Effective mass along ∇z from the ground state's density, in a tetragonal lattice with space group P4/nmm

In the infinite continuum, H = −∇² + (∇²√ρ)/√ρ has ground state √ρ, where

ρ = 1 − 0.2 C₁ − 0.3 C₂
C₁ = cos z
C₂ = sin x sin 2z + sin y sin 2z

The coordinates are the phases of the reciprocal basis vectors, in which ∇² = ∂x² + ∂y² + 0.25∂z². For small k along ∇z the lowest band is φ|k|². Bound φ = m/m*, which is also a mean-field condensate's superfluid fraction at this density.

Bounds are rounded outwards (lower ones down, upper ones up). Percentages come from the printed numbers.

For periodic u, the state √ρ exp(iκ(z + u)) has energy κ²J, where J = ⟨ρ|∇(z + u)|²⟩ is a mean over the cell. The best u is exact to order κ², so φ = min J/0.25. Subdividing the cell proves 0.25 ≤ ρ ≤ 1.75, so φ ≥ 0.25. By Cauchy–Schwarz, any conserved current also gives a lower bound. A uniform one gives φ ≥ 1/⟨1/ρ⟩ ≥ 0.92, and straight streamlines (Leggett) the mean of each line's harmonic mean, φ ≥ 0.92. At fixed z, ρ averages to 1 − 0.2 cos z, so the best u(z) gives the harmonic mean of that, φ ≤ 0.980.

Any u has a residual r = ∇·ρ∇(z + u), and correcting it would lower J by exactly ⟨r (−∇·ρ∇)⁻¹ r⟩. Replacing ρ there by its extremes puts the minimum between J − R/0.25 and J − R/1.75, where R = ⟨r (−∇²)⁻¹ r⟩. These eight waves are needed, with −∇²f = tf:

wave | t | mean square
f₁ = sin z | 0.25 | 1/2
f₂ = sin x cos 2z + sin y cos 2z | 2 | 1/2
f₃ = sin 2z | 1 | 1/2
f₄ = sin x cos z + sin y cos z | 1.25 | 1/2
f₅ = sin x cos 3z + sin y cos 3z | 3.25 | 1/2
f₆ = sin 4z | 4 | 1/2
f₇ = sin x sin y sin 4z | 6 | 1/8
f₈ = cos 2x sin 4z + cos 2y sin 4z | 8 | 1/2

∇z·∇C₁ = −0.25 f₁ and ∇z·∇C₂ = 0.5 f₂. So u = 0 has r = 0.05 f₁ − 0.15 f₂ and R = 0.05²×(1/2)/0.25 + 0.15²×(1/2)/2 ≈ 0.010625, giving 0.830 ≤ φ ≤ 0.976, which gains nothing from below. Next vary u in f₁ and f₂.

−∇·(C₁∇f₁) = (1/4) f₃
−∇·(C₂∇f₁) = −(1/8) f₄ − (3/8) f₅
−∇·(C₁∇f₂) = (3/4) f₄ + (5/4) f₅
−∇·(C₂∇f₂) = f₆ + 3 f₇ − f₈

With coefficients c₁ and c₂, J = 0.25 − 0.05 c₁ + 0.15 c₂ + 0.125 c₁² + c₂². Near its minimum, u = 0.2 f₁ − 0.07 f₂ has J ≈ 0.23940 and
r = −0.01 f₂ + 0.01 f₃ − 0.018 f₄ − 0.04 f₅ − 0.021 f₆ − 0.063 f₇ + 0.021 f₈.
Then R ≈ 0.000616 (its largest parts being 40% from f₅, 21% from f₄ and 13% from f₇), so 0.9477 ≤ φ ≤ 0.9562. The best u has the symmetry of ∇z·∇ρ, and all such waves up to a cutoff give:

symmetrized waves in u | J/0.25 ≤ | φ ≥ | φ ≤ | width/(1 − φ) | time
5 with t ≤ 2 | 0.9568 | 0.9491 | 0.9557 | 14% | 1 ms
12 with t ≤ 4.25 | 0.9554 | 0.9526 | 0.9550 | 5.3% | 5 ms
29 with t ≤ 9 | 0.95458 | 0.95423 | 0.95453 | 0.66% | 1 ms
65 with t ≤ 17.25 | 0.954470 | 0.954440 | 0.954466 | 0.057% | 2 ms
144 with t ≤ 32.25 | 0.95445958 | 0.95445845 | 0.95445942 | 0.0021% | 8 ms

So 1.0477134 ≤ m*/m ≤ 1.0477146. Second order in ρ − 1 gives 1 − 0.010625/0.25, which is provably too high, by about 6.7% of 1 − φ. Along ∇x, φ lies in [0.9881, 0.9882], so that direction is lighter.

Changing the modulation gives:

ρ | second order | certified φ
1 − 0.1 C₁ − 0.15 C₂ | 0.9894 | [0.9892, 0.9893]
1 − 0.3 C₂ | 0.9775 | [0.9766, 0.9767]
1 − 0.2 C₁ | 0.9800 | [0.9797, 0.9798]